LiHe₃⁸⁺ as a chain with a short middle bond: a lower bound from the local energy, built term by term

An electron moves around these fixed nuclei, with positions (x, y, z) in bohr:
  1: charge 3 at (0, 0, −0.452)
  2: charge 2 at (0, 0, 0.068)
  3: charge 2 at (0, 0, 0.468)
  4: charge 2 at (0, 0, 0.988)
E is the ground-state energy. In atomic units, without the constant repulsion between the nuclei, H = −∇²/2 + V, where V is the sum over the nuclei of −(charge)/(distance from the nucleus). Write Δ for ∇².
A variational calculation with many Gaussians gives E ≈ −13.71 (computed). The task is to prove a lower bound without a basis set.

Terms that are alike share a coefficient, and are written as sums:
  Σ is over all the nuclei
  Σ_A is over nucleus 1
  Σ_B is over nucleus 2
  Σ_C is over nucleus 3
  Σ_D is over nucleus 4
  Σ_K is over the pair (2, 3), 0.40 apart
  Σ_L is over the pair (1, 2), 0.52 apart
  Σ_M is over the pair (3, 4), 0.52 apart
Inside a sum, a is the electron's distance from the first nucleus and b from the second. So |∇a| = 1 and Δa = 2/a, and c = ∇a·∇b is the cosine of the angle between the directions to the two nuclei. Also r² = x² + y² + z².

The local energy of φ = exp(−S) is
  W = Hφ/φ = V + ΔS/2 − |∇S|²/2.
For any state ψ, integration by parts gives ⟨ψ|H − W|ψ⟩ = ∫|∇ψ − ψ∇φ/φ|²/2 ≥ 0, so E ≥ inf W (Barta's inequality). Here S must be finite inside the region. It may have cusps, but no kink across a surface, which would add a delta function to W. W is concave in the coefficients of S, so optimizing them is a convex problem with one constraint for each configuration, and only a few constraints are active. Adding a multiple of f to S changes W at the rate Δf/2 − ∇S·∇f. It can raise the best bound by at most its coefficient times the sum of these rates, weighted by the active constraints' Lagrange multipliers. Limits are for ε → 0⁺. Where W diverges, the constraint is that its leading coefficient is not negative, and the rates are those of that coefficient. The rates use the printed coefficients. Multipliers and optimized values are only computed. The multipliers add up to 1, apart from those where W diverges, and negligible ones are left out. “Proved” means that W ≥ the bound was verified for all configurations by interval arithmetic on boxes, with 1/r as a coordinate far away, and with each pole bounded through its coefficient. Proved bounds are rounded down, and the gaps and their percentages come from the bounds and E as printed.

Start with S = α Σ_A(a) + β Σ_B(a) + γ Σ_C(a) + δ Σ_D(a), a product of orbitals on all the nuclei. W's poles at the nuclei must not be negative, so α ≥ 3, β ≥ 2, γ ≥ 2 and δ ≥ 2. But far away all the ∇a are parallel, so |∇S|² tends to at least 81, and the best bound is only −81/2. S needs each cusp only near its own nucleus.

Each new term comes from a scan of simple ones, with additive constants sized from the variational calculation. Every candidate in turn is added, with all the coefficients roughly optimized, and one is picked by how close its bound comes to the computed E, with a penalty for a long formula. The other candidates shown are sampled afterwards, favouring those that gain, but leaving out any that beat it or nearly tie. Pairs of the candidates shown are tried too, though some may be skipped. A pair is kept only if it looks clearly better than those tried that include the term picked and have no tiny coefficient. The search also tries dropping a term that it added earlier, or changing any additive constant in it. These tries are reported only when they are adopted.

Round 1. About 340 candidates are tried for a term ηf, including these:
  f = Σ_K((a − b)²), Δf = Σ_K(12 − 4a/b − 4b/a − 4c).
  f = ln(Σ(1/(2 + a)⁴)), for which, with m for the sum, ∇m = Σ((−4/(2 + a)⁵)∇a), Δm = Σ(20/(2 + a)⁶ − 8/(a(2 + a)⁵)) and Δf = Δm/m − |∇m|²/m².
  f = Σ_C(ln(0.5 + a²)), Δf = Σ_C(6/(0.5 + a²) − 4a²/(0.5 + a²)²).
  f = ln(Σ(exp(−3a))), for which, with m for the sum, ∇m = Σ((−3 exp(−3a))∇a), Δm = Σ((9 − 6/a) exp(−3a)) and Δf = Δm/m − |∇m|²/m².
  f = Σ_M(ab/(a + b)), Δf = Σ_M(2a/(b(a + b)) + 2b/(a(a + b)) + 2c/(a + b) − 2a(2 + c)/(a + b)² − 2b(2 + c)/(a + b)² + 4ab(1 + c)/(a + b)³).
  f = Σ_L((a − b)³), Δf = Σ_L(−6a²/b + 30a + 6b²/a − 30b − 12ac + 12bc).
With all the coefficients optimized again:
  f | best η | bound
  Σ_K((a − b)²) | −1.9 | −22.8
  ln(Σ(1/(2 + a)⁴)) | −2.5 | −14.7
  Σ_C(ln(0.5 + a²)) | no gain (meaning under about 1% of what is left to gain)
  ln(Σ(exp(−3a))) | −0.99 | −14.2
  Σ_M(ab/(a + b)) | 3.8 | −27.5
  Σ_L((a − b)³) | no gain
Keep ln(Σ(exp(−3a))), so that S = α Σ_A(a) + β Σ_B(a) + γ Σ_C(a) + δ Σ_D(a) + η ln(Σ(exp(−3a))).
With η = −1, δ = 0.02, γ = 0.65, β = 0.14 and α = 0.8, E ≥ −14.18 is proved, which leaves a gap of 0.47 to the computed E.
At the optimum, the active constraints are:
  (1) (0.27, 0, 0.19), 0.30 from nucleus 2: multiplier 0.65
  (2) (0, 0, −0.63), 0.18 from nucleus 1: multiplier 0.17
  (3) (0.26, 0, 0.58), 0.28 from nucleus 3: multiplier 0.14
  (4) (0, 0, 0.16), 0.092 from nucleus 2: multiplier 0.04

Round 2. About 250 candidates are tried for a term ζf, including these:
  f = Σ_M((a − b)²), Δf = Σ_M(12 − 4a/b − 4b/a − 4c).
  f = Σ_L(1/(a + b)), Δf = Σ_L(−2/(a(a + b)²) − 2/(b(a + b)²) + 4(1 + c)/(a + b)³).
  f = Σ_L(a/(1 + b)), Δf = Σ_L(2/(a(1 + b)) − 2a/(b(1 + b)²) − 2c/(1 + b)² + 2a/(1 + b)³).
  f = Σ_L(b/(1 + a)), Δf = Σ_L(2/(b(1 + a)) − 2b/(a(1 + a)²) − 2c/(1 + a)² + 2b/(1 + a)³).
With all the coefficients optimized again:
  f | rates at (1), (2), (3), (4) | weighted sum | best ζ | bound
  Σ_M((a − b)²) | 0.025, −0.30, 2.4, −2.1 | 0.22 | 0.15 | −14.13
  Σ_L(1/(a + b)) | 3.0, 8.8, 1.9, −8.9 | 3.4 | 0.038 | −14.05
  Σ_L(a/(1 + b)) | −0.31, 0.48, −0.56, −4.9 | −0.39 | −0.50 | −14.00
  Σ_L(b/(1 + a)) | 0.092, −3.5, −0.51, 5.6 | −0.38 | −0.52 | −14.01
Keep Σ_L(a/(1 + b)), so that S = α Σ_A(a) + β Σ_B(a) + γ Σ_C(a) + δ Σ_D(a) + η ln(Σ(exp(−3a))) + ζ Σ_L(a/(1 + b)).
With ζ = −0.5, η = −0.94, δ = 0.27, γ = 0.44, β = 0.09 and α = 1.26, E ≥ −14.01 is proved, which leaves a gap of 0.30.
At the optimum, the active constraints with the largest multipliers are:
  (1) (0.26, 0, 0.16), 0.28 from nucleus 2: multiplier 0.584
  (2) (0, 0, −0.67), 0.22 from nucleus 1: multiplier 0.14
  (3) (0, 0, −0.12), 0.19 from nucleus 2: multiplier 0.09
  (4) (0.19, 0, 0.58), 0.22 from nucleus 3: multiplier 0.07

Round 3. About 240 candidates are tried for a term κf, including these:
  f = ln(0.5 + r²), Δf = 6/(0.5 + r²) − 4r²/(0.5 + r²)².
  f = Σ_B(a²/(0.5 + a)), Δf = Σ_B(6/(0.5 + a) − 6a/(0.5 + a)² + 2a²/(0.5 + a)³).
  f = Σ_L(1/(a + b)).
  f = ln(Σ(1/(1 + a)⁴)), for which, with m for the sum, ∇m = Σ((−4/(1 + a)⁵)∇a), Δm = Σ(20/(1 + a)⁶ − 8/(a(1 + a)⁵)) and Δf = Δm/m − |∇m|²/m².
  f = Σ_K(ln(0.2 + (a − b)²)), Δf = Σ_K(4(a − b)/(a(0.2 + (a − b)²)) − 4(a − b)/(b(0.2 + (a − b)²)) + 4(1 − c)/(0.2 + (a − b)²) + 8(a − b)²(c − 1)/(0.2 + (a − b)²)²).
  f = Σ_M(ab/(0.1 + a + b)), Δf = Σ_M(2a/(b(0.1 + a + b)) + 2b/(a(0.1 + a + b)) + 2c/(0.1 + a + b) − 2a(2 + c)/(0.1 + a + b)² − 2b(2 + c)/(0.1 + a + b)² + 4ab(1 + c)/(0.1 + a + b)³).
  f = z/(0.5 + r²), Δf = 8r²z/(0.5 + r²)³ − 10z/(0.5 + r²)².
With all the coefficients optimized again:
  f | best κ | bound
  ln(0.5 + r²) | 0.13 | −13.976
  Σ_B(a²/(0.5 + a)) | 0.40 | −13.957
  Σ_L(1/(a + b)) | no gain
  ln(Σ(1/(1 + a)⁴)) | 0.12 | −13.933
  Σ_K(ln(0.2 + (a − b)²)) | 0.0072 | −13.995
  Σ_M(ab/(0.1 + a + b)) | −0.42 | −13.965
  z/(0.5 + r²) | −0.070 | −13.980
Keep ln(Σ(1/(1 + a)⁴)), so that S = α Σ_A(a) + β Σ_B(a) + γ Σ_C(a) + δ Σ_D(a) + η ln(Σ(exp(−3a))) + ζ Σ_L(a/(1 + b)) + κ ln(Σ(1/(1 + a)⁴)).
With κ = 0.12, ζ = −0.44, η = −1.064, δ = 0.28, γ = 0.42, β = 0.098 and α = 1.197, E ≥ −13.95 is proved, which leaves a gap of 0.24.
At the optimum, the active constraints are:
  (1) (0.21, 0, 0.15), 0.23 from nucleus 2: multiplier 0.39
  (2) (0.48, 0, 0.27), 0.52 from nuclei 2 and 3: multiplier 0.37
  (3) (0, 0, 0.59), 0.12 from nucleus 3: multiplier 0.07
  (4) (0, 0, −0.54), 0.088 from nucleus 1: multiplier 0.06
  (5) (0, 0, −0.08), 0.15 from nucleus 2: multiplier 0.06
  (6) (0, 0, 1.88), 0.89 from nucleus 4: multiplier 0.05

Round 4. About 240 candidates are tried for a term νf, including these:
  f = ln(Σ_A(exp(−4a)) + 30 Σ_B(exp(−4a)) + Σ_C(exp(−4a)) + Σ_D(exp(−4a))).
  f = ln(Σ_A(exp(−1.5a)) + Σ_B(exp(−1.5a)) + Σ_C(exp(−1.5a)) + 0.1 Σ_D(exp(−1.5a))).
  f = Σ_M(ab/(a + b)).
  f = Σ_K(ln(0.5 + ab)), Δf = Σ_K(2a/(b(0.5 + ab)) + 2b/(a(0.5 + ab)) + 2c/(0.5 + ab) − a²/(0.5 + ab)² − b²/(0.5 + ab)² − 2abc/(0.5 + ab)²).
  f = ln(5 Σ_A(exp(−4a)) + Σ_B(exp(−4a)) + Σ_C(exp(−4a)) + Σ_D(exp(−4a))).
  f = Σ_K(ln(a + b)), Δf = Σ_K(2/(a(a + b)) + 2/(b(a + b)) − 2(1 + c)/(a + b)²).
  f = Σ_K(ln(0.2 + ab)), Δf = Σ_K(2a/(b(0.2 + ab)) + 2b/(a(0.2 + ab)) + 2c/(0.2 + ab) − a²/(0.2 + ab)² − b²/(0.2 + ab)² − 2abc/(0.2 + ab)²).
With all the coefficients optimized again:
  f | rates at (1), (2), (3), (4), (5), (6) | weighted sum | best ν | bound
  ln(Σ_A(exp(−4a)) + 30 Σ_B(exp(−4a)) + Σ_C(exp(−4a)) + Σ_D(exp(−4a))) | −6.7, 6.8, 0.29, 3.4, −21, 16 | −0.33 | −0.23 | −13.856
  ln(Σ_A(exp(−1.5a)) + Σ_B(exp(−1.5a)) + Σ_C(exp(−1.5a)) + 0.1 Σ_D(exp(−1.5a))) | −1.30, 2.43, −3.75, −3.99, −4.62, 6.39 | −0.068 | −0.27 | −13.924
  Σ_M(ab/(a + b)) | 0.55, −0.68, 1.5, −1.9, 0.085, −2.1 | −0.15 | −0.28 | −13.910
  Σ_K(ln(0.5 + ab)) | 1.7, −1.9, 6.0, −4.7, 6.2, −4.8 | 0.23 | 0.041 | −13.929
  ln(5 Σ_A(exp(−4a)) + Σ_B(exp(−4a)) + Σ_C(exp(−4a)) + Σ_D(exp(−4a))) | −0.19, 8.2, −11, −26, −9.3, 16 | 0.87 | 0.051 | −13.902
  Σ_K(ln(a + b)) | 1.8, −4.4, 2.3, −4.7, 4.3, −2.9 | −0.93 | −0.020 | −13.922
  Σ_K(ln(0.2 + ab)) | 2.7, −3.8, 11, −7.0, 11, −5.3 | 0.39 | 0.033 | −13.927
Keep ln(Σ_A(exp(−4a)) + 30 Σ_B(exp(−4a)) + Σ_C(exp(−4a)) + Σ_D(exp(−4a))), so that S = α Σ_A(a) + β Σ_B(a) + γ Σ_C(a) + δ Σ_D(a) + η ln(Σ(exp(−3a))) + ζ Σ_L(a/(1 + b)) + κ ln(Σ(1/(1 + a)⁴)) + ν ln(Σ_A(exp(−4a)) + 30 Σ_B(exp(−4a)) + Σ_C(exp(−4a)) + Σ_D(exp(−4a))).
With ν = −0.23, κ = 0.14, ζ = −0.4, η = −1.01, δ = 0.37, γ = 0.382, β = −0.657 and α = 1.173, E ≥ −13.86 is proved, which leaves a gap of 0.15.
At the optimum, the active constraints are:
  (1) (0.25, 0, 0.5), 0.25 from nucleus 3: multiplier 0.323
  (2) (0.18, 0, 0.19), 0.22 from nucleus 2: multiplier 0.28
  (3) (0.97, 0, 0.1), 0.97 from nucleus 2: multiplier 0.19
  (4) (0.12, 0, −0.52), 0.14 from nucleus 1: multiplier 0.12
  (5) (0, 0, −0.11), 0.18 from nucleus 2: multiplier 0.08
  (6) (0, 0, −0.03), 0.098 from nucleus 2: multiplier 0.007

Round 5. About 210 candidates are tried for a term τf, including these:
  f = ln(Σ_A(exp(−2.5a)) + Σ_B(exp(−2.5a)) + Σ_C(exp(−2.5a)) + 0.1 Σ_D(exp(−2.5a))).
  f = Σ_D(√(0.2 + a²)), Δf = Σ_D(3/√(0.2 + a²) − a²/((0.2 + a²)√(0.2 + a²))).
  f = Σ_D(√(0.05 + a²)), Δf = Σ_D(3/√(0.05 + a²) − a²/((0.05 + a²)√(0.05 + a²))).
One more from the sample is left out, because its weighted sum of rates is unreliable.
With all the coefficients optimized again:
  f | rates at (1), (2), (3), (4), (5), (6) | weighted sum | best τ | bound
  ln(Σ_A(exp(−2.5a)) + Σ_B(exp(−2.5a)) + Σ_C(exp(−2.5a)) + 0.1 Σ_D(exp(−2.5a))) | 0.047, −2.9, 8.2, −3.8, −6.2, −12 | −0.27 | −0.53 | −13.804
  Σ_D(√(0.2 + a²)) | 1.52, 1.07, −2.35, −2.44, −0.228, −0.634 | 0.029 | 0.19 | −13.853
  Σ_D(√(0.05 + a²)) | 1.60, 1.08, −2.47, −2.53, −0.287, −0.732 | 0.018 | 0.75 | −13.849
Keep ln(Σ_A(exp(−2.5a)) + Σ_B(exp(−2.5a)) + Σ_C(exp(−2.5a)) + 0.1 Σ_D(exp(−2.5a))), so that S = α Σ_A(a) + β Σ_B(a) + γ Σ_C(a) + δ Σ_D(a) + η ln(Σ(exp(−3a))) + ζ Σ_L(a/(1 + b)) + κ ln(Σ(1/(1 + a)⁴)) + ν ln(Σ_A(exp(−4a)) + 30 Σ_B(exp(−4a)) + Σ_C(exp(−4a)) + Σ_D(exp(−4a))) + τ ln(Σ_A(exp(−2.5a)) + Σ_B(exp(−2.5a)) + Σ_C(exp(−2.5a)) + 0.1 Σ_D(exp(−2.5a))).
With τ = −0.5, ν = −0.22, κ = 0.14, ζ = −0.4, η = −0.66, δ = 0.41, γ = 0.25, β = −0.676 and α = 1.096, E ≥ −13.807 is proved, which leaves a gap of 0.097.

In all, S = 1.096 Σ_A(a) − 0.676 Σ_B(a) + 0.25 Σ_C(a) + 0.41 Σ_D(a) − 0.66 ln(Σ(exp(−3a))) − 0.4 Σ_L(a/(1 + b)) + 0.14 ln(Σ(1/(1 + a)⁴)) − 0.22 ln(Σ_A(exp(−4a)) + 30 Σ_B(exp(−4a)) + Σ_C(exp(−4a)) + Σ_D(exp(−4a))) − 0.5 ln(Σ_A(exp(−2.5a)) + Σ_B(exp(−2.5a)) + Σ_C(exp(−2.5a)) + 0.1 Σ_D(exp(−2.5a)))
gives E ≥ −13.807. The gap is 0.71% of the binding energy, −E.